Lowest level of a decomino with hard, attractive and free walls

· A B ·
C D · ·
E F G H
I J · ·

In the union of these 10 unit squares, a particle has the energy ∫|∇ψ|² + ∮αψ², so that ∂ψ/∂n + αψ = 0 on the boundary. Here α = 0 (free, or Neumann) along the left of CEI; α = −1 along the top of C and the top of AB; and α = ∞ (hard, ψ = 0) on every other wall. Bound the lowest eigenvalue λ, in the continuum, and decide its sign. Which shared edges matter most to the lower bound?

Bounds are rounded outwards (lower ones down, upper ones up). Gaps and losses come from the printed numbers.

Along a straight run of squares, the energy per unit probability is at least the lowest level of an interval with the same length and end coefficients.

direction | runs | length | α at the ends | level ≥
along x | AB | 2 | ∞, ∞ | 2.4674
along x | CD, IJ | 2 | 0, ∞ | 0.6168
along x | EFGH | 4 | 0, ∞ | 0.1542
along y | ADFJ | 4 | −1, ∞ | −0.9987
along y | B | 1 | −1, ∞ | 0
along y | CEI | 3 | −1, ∞ | −0.9899
along y | G, H | 1 | ∞, ∞ | 9.8696

No square's two runs are cheaper than F's, so slicing gives λ ≥ −0.8445.

From above, try a piecewise bilinear ψ with these corner values:

 ·  0  0  0  ·
15  0  0  0  ·
 7  5  0  0  0
 4  3  0  0  0
 0  0  0  ·  ·

Summed over A to J, ∫|∇ψ|² = (0 + 0 + 616 + 100 + 52 + 106 + 0 + 0 + 76 + 36)/6 = 493/3 and ∫ψ² = (0 + 0 + 1906 + 100 + 838 + 196 + 0 + 0 + 148 + 36)/36 = 806/9. The integral of ψ² is 75 where α = −1. So λ ≤ 402/403 ≤ 0.9976.

Hersch's method gives each shared edge its own number p, and adds p∫ψ² over that edge to the energy on one side and −p∫ψ² on the other, which changes nothing in total. Each square then separates into intervals with these Robin coefficients at their ends (α at walls), and λ is at least the lowest square's level. The table gives each interval's two coefficients and its ground state, with rounded constants and coordinates measured within the square, and adds up the exact levels, each rounded down.

square | x ends: ground state | y ends: ground state | level ≥
A | (∞, 1): sin(2.03x) | (−1.8, −1): cosh(2.01(1−y) − 0.55) | 4.1158 − 4.0236 = 0.0922
B | (−1, ∞): (1−x) | (∞, −1): y | 0
C | (0, 1.6): cos(1.01x) | (0.8, −1): cosh(1.03y + 1.0) | 1.0169 − 1.0666 = −0.0497
D | (−1.6, ∞): sinh(1.43(1−x)) | (0.8, 1.8): cos(1.42y − 0.51) | −2.0308 + 2.0093 = −0.0215
E | (0, 0.6): cos(0.705x) | (1.1, −0.8): sinh(0.727y + 0.79) | 0.4971 − 0.5289 = −0.0318
F | (−0.6, 3.1): sin(0.588(1−x) + 0.19) | (1.4, −0.8): sinh(0.660y + 0.51) | 0.3453 − 0.4354 = −0.0901
G | (−3.1, 3.1): exp(−3.1x) | (∞, ∞): sin(πy) | −9.6100 + 9.8696 = 0.2596
H | (−3.1, ∞): sinh(3.09(1−x)) | (∞, ∞): sin(πy) | −9.5303 + 9.8696 = 0.3393
I | (0, 0.5): cos(0.653x) | (∞, −1.1): sinh(0.553y) | 0.4267 − 0.3061 = 0.1206
J | (−0.5, ∞): sin(1.17(1−x)) | (∞, −1.4): sinh(1.14y) | 1.3585 − 1.3004 = 0.0581

Hence λ ≥ −0.0901, set by F. Subdividing tightens this. Each row below uses the optimal p on its grid for the lower bound, and Rayleigh–Ritz with piecewise biquadratic functions for the upper one. The best trial state's kinetic energy is 1.78. Graded parts grow as 1:3:5:… from both ends.

parts per side | numbers p | functions | lower | upper | gap/kinetic energy | time
1 | 11 | 33 | −0.0415 | 0.4898 | 30% | 8 ms
2 equal | 62 | 147 | 0.0594 | 0.4057 | 19% | 20 ms
4 graded | 284 | 615 | 0.1706 | 0.3300 | 9.0% | 50 ms
8 graded | 1208 | 2511 | 0.2308 | 0.3003 | 3.9% | 0.1 s
16 graded | 4976 | 10143 | 0.2594 | 0.2887 | 1.6% | 0.6 s

The attraction is too weak to pull λ below zero, which row 2 above is the first to prove.

The undivided squares give −0.0415 with optimal p. Here one edge at a time is held at p = 0, a plain Neumann cut, and the others are re-optimized.

edge | size of its best p | λ ≥ | loss
C–D | 1.59 | −0.8836 | 0.8421
C–E | 0.83 | −0.3239 | 0.2824
A–D | 1.85 | −0.1676 | 0.1261
E–I | 1.17 | −0.1170 | 0.0755
F–G | 3.15 | −0.0921 | 0.0506
D–F | 0.72 | −0.0839 | 0.0424
E–F | 0.65 | −0.0803 | 0.0388
A–B | 1.01 | −0.0740 | 0.0325
F–J | 1.37 | −0.0631 | 0.0216
I–J | 0.59 | −0.0443 | 0.0028
G–H | 3.16 | −0.0416 | 0.0001

The largest p, 3.16 at G–H, isn't the most needed: its two squares hold <0.1% of the best trial state, and those of C–D hold 78%.